Delsarte–Yudin bounds for 35 particles on the sphere S² with the flat-topped repulsion exp(−(r/0.6)⁴)

N = 35 classical particles lie on the unit sphere in ℝ³, and r is the chord between two. The energy E sums exp(−(r/0.6)⁴) over all 595 pairs, and E₀ is its minimum. Particles may coincide.

Bounds are rounded outwards (lower ones down, upper ones up). Gaps and the slack on the trial come from the printed bounds, and shares of the slack are rounded so that they add up.

Write exp(−(r/0.6)⁴) as f(t), with t = x·y = 1 − r²/2. The zonal polynomials of S² are P₁ = t, P₂ = (3t² − 1)/2, P₃ = (5t³ − 3t)/2, P₄ = (35t⁴ − 30t² + 3)/8, P₅ = (63t⁵ − 70t³ + 15t)/8, … By the addition theorem, each structure factor S_k = 1 + (2/35) Σ_pairs P_k(t) is a sum of squares. For h = Σ c_k P_k,
E = 612.5 c₀ − 17.5 h(1) + Σ_pairs (f − h) + 17.5 Σ_(k≥1) c_k S_k,
so E₀ ≥ 612.5 c₀ − 17.5 h(1) if h ≤ f and c₁, c₂, … ≥ 0. Numerically f = 0.0798 + 0.215 P₁ + 0.287 P₂ + 0.281 P₃ + 0.212 P₄ + 0.111 P₅ + 0.0154 P₆ − 0.0481 P₇ − 0.0714 P₈ − 0.0623 P₉ + … The negative P₇ term rules out h = f.

Linear programs find h, and interval arithmetic proves h ≤ f. The dual optimum (uncertified) gives a particle w partners at each contact point t, and its first negative S_k shows the least degree worth trying next. Up to degree 2 nothing beats h = 0 noticeably.
degree | t (w) with w ≥ 0.01 | f(t) | lower bound | next S_k ≤ −0.002 (k ≤ 30) | seconds
3 | −0.592 (16.9), 0.527 (17.1) | <10⁻¹², 0.001 | 0.3 | S₄ = −11 | 0.05
4 | −1 (3.7), −0.316 (17.3), 0.633 (13) | <10⁻¹², <10⁻¹², 0.016 | 3.5 | S₅ = −12 | 0.05
5 | −0.785 (9.3), −0.044 (14.9), 0.707 (9.8), 1 (0.04) | <10⁻¹², <10⁻¹², 0.071, 1 | 12.75 | S₆ = −8.3 | 0.06
7 | −0.957 (2.6), −0.609 (9.3), 0.028 (12.1), 0.664 (9.3), 1 (0.7) | <10⁻¹², <10⁻¹², <10⁻¹², 0.031, 1 | 17.27 | S₁₀ = −4.6 | 0.06
10 | −1 (1.6), −0.724 (5.7), −0.509 (4.9), 0.033 (11.8), 0.664 (9.3), 1 (0.71) | <10⁻¹², <10⁻¹², <10⁻¹², <10⁻¹², 0.031, 1 | 17.30 | S₁₁ = −3.1 | 0.07
14 | −0.997 (1.8), −0.66 (9.2), −0.119 (4.8), 0.068 (8.2), 0.662 (9.3), 1 (0.72) | <10⁻¹², <10⁻¹², <10⁻¹², 2×10⁻¹², 0.029, 1 | 17.35 | S₁₅ = −0.047 | 0.08
30 | −0.998 (1.8), …, −0.106 (4.9), 0.071 (7.9), 0.662 (9.3), 1 (0.72) | <10⁻¹², …, <10⁻¹², 3×10⁻¹², 0.029, 1 | 17.35 | – | 0.1

The best of 300 descents puts the particles on 21 sites, to within r = 0.02: 14 sites holding 2 and 7 sites holding 1. Between sites t runs from −1 to 0.781. Its S_k start 0.063, 0.048, 0.040, 0.047, 0.10, 0.41, 1.7, 8.3, 1.4. Its verified energy gives 17.35 ≤ E₀ ≤ 19.77. Relative to the upper bound, the gap is 98% at degree 3, 82% at 4, 36% at 5, 13% at 7, 12% at 10, 12% at 14 and 12% at 30.

A short certificate is exactly
h = 0.0564 + 0.158 P₁ + 0.219 P₂ + 0.224 P₃ + 0.179 P₄ + 0.108 P₅ + 0.045 P₆ + 0.01 P₇,
with h ≤ f proved on 18 subintervals. It has h(1) = 0.9994 against f(1) = 1, so E₀ ≥ 17.05. Its slack on the trial is 2.72. From unrounded values, the S_k supply 54.4% of that, including S₁ (6.4%), S₂ (6.8%), S₃ (5.7%), S₄ (5.5%), S₅ (7.1%), S₆ (11.9%) and S₇ (11.0%). The table shares out the rest, assigning the trial's pairs to the nearest local minimum of f − h.
t | P₁, P₂, P₃, P₄, P₅, P₆, P₇ | f | h | pairs | share of slack
−0.956 | −0.956, 0.871, −0.75, 0.602, −0.436, 0.262, −0.092 | <10⁻¹² | −0.0004 | 51 | 1.2%
−0.593 | −0.593, 0.027, 0.368, −0.403, 0.135, 0.188, −0.324 | <10⁻¹² | −0.0010 | 150 | 6.1%
0.024 | 0.024, −0.499, −0.036, 0.373, 0.045, −0.309, −0.052 | <10⁻¹² | −4×10⁻⁶ | 216 | 7.2%
0.665 | 0.665, 0.163, −0.262, −0.428, −0.302, −0.012, 0.244 | 0.0313 | 0.0312 | 164 | 30.8%
1 | 1, 1, 1, 1, 1, 1, 1 | 1.0000 | 0.9994 | 14 | 0.3%

The same h gives E₀ ≥ 0.0282N² − 0.4997N for every N.
N | lower | trial's sites × occupancy | upper
33 | 14.21 | 12×2 + 9×1 | 17.00
34 | 15.60 | 14×2 + 6×1 | 18.41
35 | 17.05 | 14×2 + 7×1 | 19.77
36 | 18.55 | 16×2 + 4×1 | 21.06
37 | 20.11 | 17×2 + 3×1 | 22.55

Must particles come close? If all pairs have r ≥ r₀, h ≤ f is only needed there, and degree 30 gives E ≥ 17.92 for r₀ = 0.1, E ≥ 19.61 for r₀ = 0.2 and E ≥ 21.98 for r₀ = 0.3. The last exceeds the upper bound, so every ground state has a pair with r < 0.3.